Inner projections for two electrons on a 3-sphere

Two electrons on the surface of a 3-sphere in ℝ⁴ have H = −½(∇₁² + ∇₂²) + V, with V = 0.5/r along the chord r, for unit radius. For a radius of 0.5 bohr the energy is E/0.25 hartree. E is the second level of symmetry ¹S, whose states are functions of r alone.

Bounds are rounded outwards (lower ones down, upper ones up). Gaps come from the printed numbers.

Write the state as f(r) times the free state with orbital momenta 0 and 0. On f, H = K + V, and means ⟨…⟩ have the weight r²(4 − r²)^(1/2) on [0, 2]. Here Krᵏ = ¼k(k + 4) rᵏ − k(k + 1) rᵏ⁻², so Kr = −2/r + (5/4)r and Kr² = −6 + 3r². Its levels are 0, 3, 8, 15, … ⟨Krᵏ⟩ = 0 and ⟨r⟩ = μ = (64/15)/π ≈ 1.358122 give ⟨r⁻¹⟩ = (5/8)μ, ⟨r²⟩ = 2, ⟨r³⟩ = (16/7)μ, ⟨r⁴⟩ = 5 and ⟨r⁵⟩ = (128/21)μ.

Schwarz's inequality gives V ≥ |g⟩⟨g|/⟨g²/V⟩ for any g. Choosing g = (K − ε)f makes this weaker repulsion solvable: it lifts as many of K's levels above ε as the quadratic form G = ⟨fg⟩ + ⟨g²/V⟩ has negative directions. Try f = 1 − (1/2)r², with Kf = 3 − (3/2)r² and 1/V = r/0.5:
⟨f²⟩ = ⟨1 − r² + (1/4)r⁴⟩ = 1 − 2 + 5/4 = 1/4
⟨rf²⟩ = ⟨r − r³ + (1/4)r⁵⟩ = μ − (16/7)μ + (32/21)μ = (5/21)μ.
So G ≈ 0.64672(ε − 3)² − 0.25000(ε − 3), negative from 3.000 to 3.387. Hence E ≥ 3.386.

At ε = 3.517, one of two levels must be lifted:
f = 1 + 0.384r − 0.746r²
g = −0.768/r + 0.959 − 0.870528r + 0.385682r²
⟨fg⟩ ≈ ⟨−0.768/r + 0.664088 + 0.070656r − 0.6640148r² + 0.7975158r³ − 0.2877188r⁴⟩ ≈ −0.18276
⟨g²/V⟩ ≈ ⟨1.179648/r − 2.946048 + 4.513624r − 4.524161r² + 2.995114r³ − 1.342988r⁴ + 0.2975012r⁵⟩ ≈ 0.18247.
G ≈ −0.00029 < 0, so E ≥ 3.517. Bazley's projection on 2, 3, 4, 8 and 16 of K's eigenfunctions gives 3.427, 3.483, 3.501, 3.5197 and 3.5245.

Building f from the first n of 1, r, r², …, with Rayleigh–Ritz in the same, encloses E. Gaps are relative to V's shift of this level, about 0.526.
n | lower | upper | gap | time
3 | 3.5179 | 3.5268 | 1.7% | 10 ms
4 | 3.526198 | 3.526270 | 0.014% | 20 ms
6 | 3.526267704 | 3.526267734 | 5.7×10⁻⁶% | 30 ms
So 3.526267704 ≤ E ≤ 3.526267734.